24 + 12 unequal charges on the sphere S² with the inverse-cube repulsion 1/r³

36 classical particles lie on the unit sphere in ℝ³: 24 of kind A with charge q = 1 and 12 of kind B with charge q = 2. A pair at chord distance r has the energy qq′ times 1/r³. Enclose the lowest total energy E₀.

Bounds are rounded outwards (lower ones down, upper ones up). Unless stated otherwise, gaps come from the printed bounds, and shares of the gap are rounded so that they add up.

With t = x·y = 1 − r²/2, two unit charges have f(t) = 1/(2 − 2t)^(3/2). The zonal polynomials of S² are P₁ = t, P₂ = (3t² − 1)/2, P₃ = (5t³ − 3t)/2, P₄ = (35t⁴ − 30t² + 3)/8, … By the addition theorem, Σ_ij z_i z_j P_k(t_ij) ≥ 0 for any weights z.

First take z = q. Then any h = Σ c_k P_k ≤ f with c₁, c₂, … ≥ 0 gives E₀ ≥ [2304c₀ − 72h(1)]/2, as Σq = 48 and Σq² = 72. That is the Delsarte–Yudin problem for M = 32 equal particles. If their low multipoles vanished, a particle's partners would have Σ t^j = M⟨t^j⟩ − 1, with the uniform average ⟨t^j⟩, that is −1, 9.6667, −1, 5.4, −1, 3.5714, … The best h of degree m touches f at the nodes t of their Gauss or Radau rule, with weights w, and proves 36 Σ w f. The table skips some m, and uses the unrounded t and w.
m | t (w) | f(t) | lower bound
1 | −1/31 (31) | 0.3371 | 376
2 | −1 (7.72), 0.289 (23.28) | 0.1250, 0.5896 | 528
3 | −0.593 (15.4), 0.522 (15.6) | 0.1758, 1.069 | 697
4 | −1 (3.41), −0.319 (15.74), 0.627 (11.85) | 0.1250, 0.2334, 1.551 | 809
5 | −0.786 (8.46), −0.047 (13.59), 0.702 (8.95) | 0.1482, 0.3299, 2.178 | 908
9 | −0.941 (2.49), −0.673 (6.05), −0.210 (8.43), 0.329 (8.35), 0.780 (5.68) | 0.1308, 0.1634, 0.2658, 0.6432, 3.418 | 1020.4

A single h touches f at the same t for all pairs, whatever their charges. Instead give pairs of the kinds a and b their own h_ab = c_ab + Σ G_k[a, b] P_k ≤ f. If the matrices G_k are positive semidefinite, each multipole term T_k = ½ Σ_ij q_i q_j G_k[a_i, a_j] P_k(t_ij) is nonnegative, and E is a constant plus Σ_pairs qq′(f − h_ab) + Σ T_k. A certificate of degree 4, checked in interval arithmetic, is
h_AA = 0.9027 + 1.891 P₁ + 1.822 P₂ + 1.359 P₃ + 0.65 P₄
h_AB = 0.8849 + 1.744 P₁ + 1.617 P₂ + 1.124 P₃ + 0.491 P₄
h_BB = 0.8589 + 1.609 P₁ + 1.436 P₂ + 0.932 P₃ + 0.371 P₄
The G_k pass an exact positivity test, with determinants 0.0011, 0.0017, 0.0032, 6.9×10⁻⁵. The constant is qq′c_ab for each pair, less ½q² Σ_k G_k[a, a] for each particle:
E₀ ≥ 276 × 0.9027 + 576 × 0.8849 + 264 × 0.8589 − 12 × 5.722 − 24 × 4.348 = 812.5812.

Semidefinite programs give the best certificates. The middle columns are the dual optimum's nearest shell with at least 0.05 partners, as t (partners), and are uncertified.
degree | A around A | A around B | B around B | lower bound | seconds
1 | −0.011 (23) | −0.032 (24) | −0.054 (11) | 376 | 0.06
2 | 0.317 (16.71) | 0.289 (18.62) | 0.259 (7.94) | 529 | 0.08
4 | 0.663 (9.72) | 0.626 (8.05) | 0.586 (4.93) | 813 | 0.1
7 | 0.814 (4.57) | 0.768 (4.54) | 0.711 (2.69) | 1025.4 | 0.2
10 | 0.838 (2.59) | 0.787 (5.68) | 0.719 (0.98) | 1056.36 | 0.3
16 | 0.835 (2.49) | 0.791 (5.69) | 0.734 (0.69) | 1058.77 | 0.6
24 | 0.835 (2.49) | 0.791 (5.65) | 0.732 (0.72) | 1058.95 | 1.0

The best of 800 numerical descents (point group C1) has its nearest pairs in these ranges (up to four in a row).
pairs | t (partners) | energy of all such pairs
A around A | 0.86 to 0.7 (3.58), 0.6 to 0.17 (6.17), 0.1 to −0.98 (13.25) | 321.75
A around B | 0.82 to 0.74 (3.83), 0.63 to 0.11 (6.67), 0.03 to −0.98 (13.5) | 535.87
B around B | 0.76 to 0.72 (2.17), 0.42 to 0.24 (2.5), 0.09 to −0.04 (1.17), −0.13 (0.17) | 208.34
So 1058.95 ≤ E₀ ≤ 1065.96. Relative to the upper bound, the gap is 4.3% with a single h of degree 9, and with matrices 65% at degree 1, 50% at 2, 24% at 4, 3.8% at 7, 0.90% at 10, 0.67% at 16 and 0.66% at 24.

From unrounded values, the last gap comes from f − h on AA pairs (21%), f − h on AB pairs (17%), T₂ (8%), T₁ (6%) and other terms, each no larger (48% in all). In the degree-24 certificate, the top eigenvectors of G₁, G₂, …, times the charges, weight a B 1.68, 1.6, 1.49, 1.37, 1.23, 1.07, 0.87, 0.61 times as much as an A, against the charge ratio 2.